A lower bound on the ²P energy of Ba⁴⁹⁺ from three moments of the distance between electrons

In Ba⁴⁹⁺, N = 7 electrons move around a fixed nucleus of charge Z = 56. In atomic units their nonrelativistic Hamiltonian is H = Σ h_i + Σ 1/r_ij, with h = −½∇² − Z/r and the second sum over the 21 pairs. We bound E, the lowest energy with total spin S = 1/2, orbital angular momentum L = 1 and even parity, in the continuum and not just in a basis set. H conserves those and the z components of S and L, so we fix them all. States and levels of H always mean those of this sector. Working is shown rounded, but the final bounds have been verified in interval arithmetic from the exact integrals. Bounds on E are rounded outwards, and the windows between them come from the printed numbers. Some other working uses unrounded values, so its last digits may not match, and a number printed as zero may only be small.

Shells and pairs
The levels of h are −Z²/2n², which is −1568 for the K shell (1s) and −392 for the L shell (2s and 2p). Call everything orthogonal to them external, or X. There h ≥ −Z²/18 = −174.2. The lowest occupation of the shells is K²L⁵, with a one-electron energy of −(13/8)Z² = −5096. Its only ²P term comes from the configuration 1s² 2s 2p⁴.

The mean of any function of r₁₂ in a pair state is a combination of the direct and exchange radial integrals F^k and G^k of its k-th Legendre component. For Z = 1 these are:
integral | r₁₂ | 1/r₁₂ | 1/r₁₂²
F⁰(1s,1s) | 35/16 | 5/8 | 2/3
F⁰(1s,2s) | 1007/162 | 17/81 | 0.09007
G⁰(1s,2s) | −896/19683 | 16/729 | 512/10935
F⁰(1s,2p) | 2549/486 | 59/243 | 0.08833
G¹(1s,2p) | −896/2187 | 112/2187 | 256/3645
F⁰(2s,2s) | 2167/256 | 77/512 | 4/105
F⁰(2s,2p) | 2001/256 | 83/512 | 17/420
G¹(2s,2p) | −837/256 | 45/512 | 3/56
F⁰(2p,2p) | 1815/256 | 93/512 | 11/210
F²(2p,2p) | −165/256 | 45/512 | 2/21

They scale as 1/Z, Z and Z². Here are the pair states at Z = 56, with the mean number of pairs that the ²P term has in each.
pair | number | integrals | ⟨r₁₂⟩ | ⟨1/r₁₂⟩ | ⟨1/r₁₂²⟩
1s² ¹S | 1 | F⁰ | 0.03906 | 35.00 | 2091
1s2s ¹S | 1/2 | F⁰ + G⁰ | 0.1102 | 12.98 | 429.3
1s2s ³S | 3/2 | F⁰ − G⁰ | 0.1118 | 10.52 | 135.6
1s2p ¹P° | 2 | F⁰ + (1/3)G¹ | 0.09122 | 14.55 | 350.4
1s2p ³P° | 6 | F⁰ − (1/3)G¹ | 0.09610 | 12.64 | 203.6
2s² ¹S | 0 | F⁰ | 0.1512 | 8.422 | 119.5
2s2p ¹P° | 2 | F⁰ + (1/3)G¹ | 0.1201 | 10.72 | 182.9
2s2p ³P° | 2 | F⁰ − (1/3)G¹ | 0.1590 | 7.438 | 70.93
2p² ¹S | 1/3 | F⁰ + (2/5)F² | 0.1220 | 12.14 | 283.7
2p² ³P | 4 | F⁰ − (1/5)F² | 0.1289 | 9.188 | 104.5
2p² ¹D | 5/3 | F⁰ + (1/25)F² | 0.1261 | 10.37 | 176.2
The pairs 2s² ¹S and 2p² ¹S have the same symmetry. The element between them, −G¹(2s,2p)/√3, is 0.03371 for r₁₂ and −2.842 for 1/r₁₂.

The upper bound
Summed over the pairs, the repulsion is 35.00 + (1/2)·12.98 + (3/2)·10.52 + 2·14.55 + 6·12.64 + 2·10.72 + 2·7.438 + (1/3)·12.14 + 4·9.188 + (5/3)·10.37 = 256.6, so the hydrogenic state has the energy −4839.4. With Z − q in place of Z in its orbitals, it has −(13/8)(Z² − q²) + 4.582(Z − q). That is least at q = 1.41, and gives E ≤ −4842.6. Hydrogenic orbitals with the separate charges 55.6 for 1s, 54.1 for 2s and 53.1 for 2p, made orthogonal in order of n, give E ≤ −4844.6.

A first lower bound
Bazley's inequality says that 1/r₁₂ ≥ Π(Π r₁₂ Π)⁻¹Π for any projector Π on pair states. For each pair we may choose Π according to where the other electrons are, since that commutes with everything that acts on the pair. Take Π to project on the KK, KL or LL pair states, whichever makes the number of K electrons 2. The resulting Hamiltonian conserves the occupation of the shells. With two K electrons, each pair within the K and L shells keeps a repulsion of 1/⟨r₁₂⟩. The exception is 2s² ¹S with 2p² ¹S, whose 2 × 2 matrix has to be inverted. That gives them 7.050 and 8.735, with −1.948 between them. All other pairs keep nothing.

In K²L⁵ the repulsion kept is 25.60 + (1/2)·9.075 + (3/2)·8.943 + 2·10.96 + 6·10.41 + 2·8.325 + 2·6.288 + (1/3)·8.735 + 4·7.758 + (5/3)·7.927 = 204.3, which gives an energy of −4891.7. In K²L⁴X, the K and L electrons must have spin 0 or 1. Of such terms, 1s² 2s² 2p² with 1s² 2p⁴ ³P keeps the least repulsion, 25.60 + 9.075 + 3·8.943 + 10.96 + 3·10.41 + 7.050 + 8.325 + 3·6.288 + 7.758 = 145.7 in 1s² 2s² 2p², likewise 157.1 in 1s² 2p⁴, and −1.1 between them. The lower eigenvalue of that matrix is 145.6. In the same way, each other occupation that occurs in the sector has a floor under its energy.
occupation | one-electron energy ≥ | lowest term | repulsion kept | floor
K²L⁴X | −4878.2 | 1s² 2s² 2p² with 1s² 2p⁴ ³P | 145.6 | −4732.6
K²L³X² | −4660.4 | 1s² 2s² 2p with 1s² 2p³ ²P° | 103.0 | −4557.5
KL⁶ | −3920.0 | – | 0 | −3920.0
KL⁵X | −3702.2 | – | 0 | −3702.2
KL⁴X² | −3484.4 | – | 0 | −3484.4
L⁶X | −2526.2 | – | 0 | −2526.2
L⁵X² | −2308.4 | – | 0 | −2308.4
Of the remaining occupations that symmetry doesn't rule out, K²L²X³ has the lowest floor, −4374.6.
Every floor is higher, so E ≥ −4891.8.

Spending the spare energy
The other occupations have energy to spare, and we can trade it for more repulsion in the lowest one. Write V = 1/r₁₂, W = Π(Π r₁₂ Π)⁻¹Π and Q = 1 − Π. Bazley's inequality loses Δ = ΠVΠ − W. For any operator Y, expanding (1 − r₁₂Y)†V(1 − r₁₂Y) ≥ 0 gives V ≥ Y + Y† − Y†r₁₂Y. With Y = (1 − τ)W + τVΠ, that is V ≥ ΠVΠ − (1 − τ)²Δ + τ(QVΠ + ΠVQ). The last term takes the pair out of Π, and we remove it by completing a square with any κ > 0:
V ≥ ΠVΠ − (1 − τ)²Δ − τ²σ²/κ − κQ, where σ² = ΠV²Π − (ΠVΠ)².
The best τ is Δκ/(Δκ + σ²), which recovers τΔ. In return, a pair that is outside Π now attracts with strength κ. We use this only where the other electrons' shells are those of K²L⁵ less a pair in Π, with its own κ and τ for KK, KL and LL pairs, and keep Bazley's inequality elsewhere.

For example, 1s2p ³P° has Δ = 12.64 − 1/0.09610 = 2.23 and σ² = 203.6 − 12.64² = 43.8. For small κ a class of pairs recovers about κΔ²/σ². Summed over the pairs:
pairs | Δ | σ² | Δ²/σ²
KK | 9.40 | 866 | 0.10
KL | 24.9 | 708 | 0.88
LL | 18.0 | 405 | 0.80

Each other occupation pays for every pair whose removal leaves the same shells as removing a pair from K²L⁵. Its spare energy, the height of its floor above −4891.7, has to cover both that payment and the gain in the bound.
occupation | spare energy | payment
K²L⁴X | 159.1 | 2κ_KL + 4κ_LL
K²L³X² | 334.2 | κ_LL
KL⁶ | 971.7 | 6κ_KK + 15κ_KL
KL⁵X | 1189 | κ_KK + 5κ_KL
KL⁴X² | 1407 | κ_KL
L⁶X | 2365 | 6κ_KK
L⁵X² | 2583 | κ_KK

The occupation with the least to spare for each payment is K²L⁴X. A unit of its spare energy buys at first 0.88/2 = 0.44 from KL pairs or 0.80/4 = 0.20 from LL pairs. It pays nothing for KK pairs, so only the other occupations limit κ_KK. We optimize the prices in several forms, to two digits, and note which occupation has the least left over.
form | κ_KK | κ_KL | κ_LL | least left over | gain
all equal | 22 | 22 | 22 | K²L⁴X | 21.6
only KK pairs | 160 | 0 | 0 | KL⁶ | 6.0
only KK and KL pairs | 41 | 47 | 0 | KL⁶ | 18.4
only KK and LL pairs | 150 | 0 | 35 | K²L⁴X | 16.8
all free | 80 | 31 | 17 | KL⁶ | 25.1

The proof
KK pairs: σ²/κ is 866/80 = 10.8, so take τ = 0.46 ≈ 9.40/(9.40 + 10.8). The loss is 0.54²·9.40 + 0.46²·10.8 = 5.03.
KL pairs: σ²/κ is 708/31 = 22.8, so take τ = 0.52 ≈ 24.9/(24.9 + 22.8). The loss is 0.48²·24.9 + 0.52²·22.8 = 11.9.
LL pairs: σ²/κ is 405/17 = 23.8, so take τ = 0.43 ≈ 18.0/(18.0 + 23.8). The loss is 0.57²·18.0 + 0.43²·23.8 = 10.3.
So K²L⁵ keeps a repulsion of 256.6 − 27.2 = 229.4, for an energy of −4866.6. After paying, the lowest other floors are −3920.0 − 6·80 − 15·31 = −4865.0 for KL⁶, −4732.6 − 2·31 − 4·17 = −4862.6 for K²L⁴X and −4557.5 − 17 = −4574.5 for K²L³X².

Result
−4866.6 ≤ E ≤ −4844.6. The window of 22.0 is 8.6% of the hydrogenic state's repulsion, where Bazley's inequality alone left 47.2.